A ground-state bootstrap for the compass chain in a field

Each cell n ∈ ℤ has two spins ½, with Pauli matrices (Xₙ, Yₙ, Zₙ) and (X′ₙ, Y′ₙ, Z′ₙ), and

H = Σₙ [−XₙX′ₙ − 2 Z′ₙZₙ₊₁ − 1.5 (Zₙ + Z′ₙ)].

Without a trial state, bound ⟨Z′ₙZₙ₊₁⟩ and the energy per cell, e, in every translation-invariant ground state.

Bounds are rounded outwards (lower ones down, upper ones up). Widths and percentages come from the printed bounds.

A ground state is stationary and no local operator A can lower its energy, so ⟨[H, A]⟩ = 0 and ⟨A†[H, A]⟩ ≥ 0. For example,

[H, Xₙ] = 2i(−1.5Yₙ − 2Z′ₙ₋₁Yₙ),
[H, Zₙ] = 2i(YₙX′ₙ),
[H, X′ₙ] = 2i(−1.5Y′ₙ − 2Y′ₙZₙ₊₁),
[H, Z′ₙ] = 2i(XₙY′ₙ).

A semidefinite program over locally translation-invariant density matrices on four spins (ordered 1, 1′, 2, …) gives only ⟨Z′ₙZₙ₊₁⟩ ≥ −1. Each line adds one equation, or the real part of one inequality, rescaled and with its strings translated to the origin. It was picked for its gain and brevity, from up to 12 violated ones tried at that step. Its value at the previous optimum and the program's new bound follow. Any last steps that gained almost nothing are left out.
- A = X′₁ + iY′₁Z₂: ⟨3Z₁ − 3Z′₁ − 2X₁X′₁ − 4Z′₁Z₂⟩ ≤ −4 (was 4.00), and now ⟨Z′ₙZₙ₊₁⟩ ≥ −0.366.
- A = Y₁X′₁: ⟨2Z₁ − 3X₁X′₁ + 3Y₁Y′₁ + 4Y₁Y′₁Z₂ − 4Z′₁X₂X′₂⟩ = 0 (was −6.21), and now ⟨Z′ₙZₙ₊₁⟩ ≥ 0.465.
- A = 2X₂ + iY₂ + iZ′₁Y₂: ⟨13Z₁ − 14Z′₁ + 3X₁X′₁ + 15Z′₁Z₂ + 2Z′₁X₂X′₂⟩ ≥ 14 (was 2.49), and now ⟨Z′ₙZₙ₊₁⟩ ≥ 0.733.
- A = 2X′₁X₂ + iX′₁Y₂ + iY′₁X₂: ⟨6Z₁ + 6Z′₁ + X₁X′₁ − 6Z′₁Z₂⟩ ≥ 6 (was −3.74), and now ⟨Z′ₙZₙ₊₁⟩ ≥ 0.919.

Starting afresh from ⟨Z′ₙZₙ₊₁⟩ ≤ 1:
- A = X′₁X₂ + iY′₁X₂: ⟨3Z₁ + 3Z′₁ + X₁X′₁ − 3Z′₁Z₂⟩ ≥ 3 (was −3.00), and still ⟨Z′ₙZₙ₊₁⟩ ≤ 1.
- A = X₁Y′₁: ⟨2Z′₁ − 3X₁X′₁ + 3Y₁Y′₁ − 4X₁X′₁Z₂ + 4Z′₁Y₂Y′₂⟩ = 0 (was 1.99), and now ⟨Z′ₙZₙ₊₁⟩ ≤ 0.981.

Starting afresh from e ≤ 2.420:
- A = 2Z₁ − iX₁Y′₁ − 2iY₁X′₁: ⟨27Z₁ + 27Z′₁ + 18X₁X′₁ − 8Y₁Y′₁ − 8Z₁Z′₁ + 40Z′₁Z₂ + 16Z₁Z₂ + 16Z′₁Z′₂⟩ ≥ 16 (was −78.16), and now e ≤ 1.102.
- A = 2Z₁ + iX₁Y′₁ − 2iY₁X′₁: ⟨3Z₁ + 3Z′₁ + 18X₁X′₁ + 8Y₁Y′₁ + 8Z₁Z′₁ + 40Z′₁Z₂ − 16Z₁Z₂ − 16Z′₁Z′₂⟩ ≥ 16 (was −68.12), and now e ≤ 0.502.
- A = 2X′₁X₂ + iX′₁Y₂ + iY′₁X₂: ⟨6Z₁ + 6Z′₁ + X₁X′₁ − 6Z′₁Z₂⟩ ≥ 6 (was −16.10), and now e ≤ −1.359.

The state may be averaged over complex conjugation and over the Pauli strings that commute with H, which settles many equations. With the remaining ones that fit the window (for single strings A within it), and the inequalities of all A on k adjacent spins, the bounds are as follows. Widths are those of e, relative to the estimate |e| ≈ 5.07135 from the trial state below.

spins | k | equations | ⟨Z′ₙZₙ₊₁⟩ | e | width / |e| | time
3 | 1 | 0 | 0.494 to 1 | −5.077 to 1.126 | 122% | 0.04 s
4 | 2 | 2 | 0.97913 to 0.97978 | −5.0716 to −5.0687 | 0.057% | 0.1 s
5 | 3 | 10 | 0.97972 to 0.97975 | −5.07138 to −5.07128 | 0.0020% | 0.2 s

A matrix-product state of bond dimension 4 has ⟨Z′ₙZₙ₊₁⟩ = 0.97974 and proves e ≤ −5.07135. On five spins:

conditions | ⟨Z′ₙZₙ₊₁⟩
equations only | −0.964 to 0.982
equations, k = 1 | 0.513 to 0.982
equations, k = 2 | 0.97961 to 0.97976
equations, k = 3 | 0.97972 to 0.97975
e ≤ −5.07135 only | 0.97942 to 0.98006
equations, k = 3, e ≤ −5.07135 | 0.97973 to 0.97975

Without a trial state, the best bounds are 0.97972 ≤ ⟨Z′ₙZₙ₊₁⟩ ≤ 0.97975 and −5.07138 ≤ e ≤ −5.07128. They come from the first table's row for five spins. The programs' certificates are not printed.